Delsarte–Yudin and Cohn–Woo three-point bounds for 59 particles on the sphere S¹⁴ with the Coulomb repulsion 1/r

N = 59 classical particles lie on the unit sphere in ℝ¹⁵, and r is the chord between two. The energy E sums 1/r over all 1711 pairs, and E₀ is its minimum.

Bounds are rounded outwards (lower ones down, upper ones up). The percentages that pairs and triples leave or close come from the printed bounds, and shares of the slack are rounded so that they add up.

With t = x·y = 1 − r²/2, a pair has f(t) = 1/(2 − 2t)^(1/2). The zonal polynomials of S¹⁴ are P₁ = t, P₂ = (15t² − 1)/14, P₃ = (17t³ − 3t)/14, P₄ = (323t⁴ − 102t² + 3)/224, … By the addition theorem, each structure factor S_k = 1 + (2/59) Σ_pairs P_k(t) is a sum of squares. For h = Σ c_k P_k,
E = 1740.5 c₀ − 29.5 h(1) + Σ_pairs (f − h) + 29.5 Σ_(k≥1) c_k S_k,
so E₀ ≥ 1740.5 c₀ − 29.5 h(1) if h ≤ f and c₁, c₂, … ≥ 0.

Where should h touch f? The uniform moments are ⟨t^j⟩ = 0, 1/15, 0, 1/85, … If S₁ to S_m vanished, a particle's 58 partners would have Σ t^j = 59⟨t^j⟩ − 1 = −1, 44/15, −1, −26/85, … up to j = m. Rule m, the Gauss or Radau quadrature for these sums, puts w partners at each root t of a polynomial. As f's derivatives are nonnegative, its Hermite interpolant there is an h ≤ f. Each has c_k ≥ 0, and proves E₀ ≥ 29.5 Σ w f. The last column is the rule's own 1 + Σ w P_(m+1)(t), which no real configuration can make negative. All entries are calculated from the unrounded t and w.
m | polynomial | t (w) | f(t) | lower bound | S_(m+1)
1 | 58t + 1 | −0.017 (58) | 0.7011 | 1199.5 | −3.1
2 | (t + 1)(855t − 29) | −1 (2.87), 0.034 (55.13) | 0.5000, 0.7194 | 1212.33 | −2.3
3 | 645t² + 210t − 29 | −0.430 (13.21), 0.105 (44.79) | 0.5913, 0.7472 | 1217.752 | 1.1
At m = 4 the rule needs w = −5.9 at t = −1. Rule 3 has S₅ = 1.4, S₆ = 0.92, S₇ = 0.86, S₈ = 1.0, S₉ = 1.0, and nothing negative up to k = 16, so by duality those degrees add nothing.

For an explicit h of degree 3, round the nodes to −0.4, −0.4, 0.1, 0.1 (doubled where h is tangent). Calculated unrounded and shown to 6 decimals, f's divided differences are
order 0: 0.597614, 0.597614, 0.745356, 0.745356
order 1: 0.213434, 0.295483, 0.414087
order 2: 0.164099, 0.237207
order 3: 0.146214
h = 0.597614 + 0.213434(t + 0.4) + 0.164099(t + 0.4)² + 0.146214(t + 0.4)²(t − 0.1)
= 0.706904 + 0.35641t + 0.266449t² + 0.146214t³
= 0.724668 + 0.382213 P₁ + 0.248686 P₂ + 0.120412 P₃.
Here f − h = (t + 0.4)²(t − 0.1)² f⁽⁴⁾(ξ)/24 ≥ 0, h(1) = 1.47598 and E₀ ≥ 1217.74.

Could real particles follow rule 3? Call its shells A, B. The polynomials ℓ_a = Σ ℓ_ak P_k that are 1 on shell a and 0 on the others are 0.1955 − 1.8704 P₁, 0.8045 + 1.8704 P₁. Sums of their products would be uniform averages, so a pair in shell c, at t, would carry 59 Σ ℓ_ak ℓ_bk P_k(t)/n_k − ℓ_a(1)δ_bc − ℓ_b(1)δ_ac triangles with the other sides a and b, where n_k = 1, 15 counts harmonics. The table uses the unrounded t and ℓ.
ab on c | Gram determinant | count
AA on A | 0.286 | −0.313
AB on A | 0.658 | 12.524
BB on A | 0.784 | 32.266
AA on B | 0.658 | 3.694
AB on B | 0.784 | 9.517
BB on B | 0.97 | 34.273
The count is negative for AA on A. About one particle, each of its B partners would see others at azimuthal cosines −0.446 (×9.517), 0.095 (×34.273), so (from the unrounded values) their structure factors on S¹³ would start 0, 0, 0.23, 1.15, 1.37, 0.9.

For three distinct particles x, y, z let u = x·y, v = x·z, p = y·z − uv and q = (1 − u²)(1 − v²). The zonal polynomials of the azimuths about x become Q₀ = 1, Q₁ = p, Q₂ = (14p² − q)/13, Q₃ = (16p³ − 3pq)/13, Q₄ = (96p⁴ − 32p²q + q²)/65, Q₅ = (24p⁵ − 12p³q + pq²)/13, … Averaged over triples, M_k[i, j] = 57⟨u^i v^j Q_k⟩ + ⟨u^(i+j) (1 − u²)^k⟩ is positive semidefinite, by the same addition theorem, and the Gram determinant requires q ≥ p². A semidefinite program adds this up to total degree D, and interval arithmetic verifies its bound.
D | moments | nearest shells t (w) with w > 0.06, uncertified | lower bound | seconds
6 | 22 | −0.43 (13.1), −0.03 (0.7), 0.11 (44.1) | 1217.767 | 0.08
8 | 40 | −0.46 (9.7), −0.33 (3.9), 0.11 (44.3), 0.42 (0.1) | 1217.849 | 0.2
10 | 66 | −0.61 (0.4), −0.44 (11.6), −0.01 (10), 0.12 (36) | 1217.886 | 0.3
12 | 101 | −0.69 (0.1), −0.44 (11.6), −0.11 (2.6), 0.07 (22.6), 0.14 (21) | 1217.897 | 1.5
14 | 146 | −0.49 (4.6), −0.4 (7.7), 0.01 (12.5), 0.13 (33.1), 0.32 (0.1) | 1217.902 | 6.8
16 | 203 | −0.53 (2.8), −0.41 (9.5), −0.12 (1.4), 0.06 (18.7), 0.14 (25.5) | 1217.909 | 20

The best of 1000 numerical descents has, numerically, 7 kinds of site, with t from −0.681 to 0.265. Its verified energy gives 1217.909 ≤ E₀ ≤ 1218.210. Random positions average 1245.24, so the correlation energy (the amount that the upper bound saves) is 27.03. Pairs alone leave 1.7% of the correlation energy. Triples close 3.3% of that at D = 6, 21.2% at D = 8, 29.3% at D = 10, 31.7% at D = 12, 32.8% at D = 14 and 34.3% at D = 16, leaving 1.1%.

At D = 8 the gain over pairs (uncertified) falls to 54% without M₀, 22% without M₁ and 49% without M₂. It stays above 95% without any one of q ≥ p², M₃ and M₄. At D = 16, S₁ to S₅ are 0, 0.00079, 0.0010, 1.2, 1.4 in the relaxed optimum (where 0 means under 10⁻⁴) and 5.9×10⁻⁸, 0.0031, 0.055, 1.2, 1.3 in the trial. On the trial, the certificate's slack comes from penalized triangles (49%), M₃ (26%), M₂ (18%) and smaller terms (7%). No pair's slack can exceed the gap, so interval bounds on it show that a ground state has every r ≥ 0.27.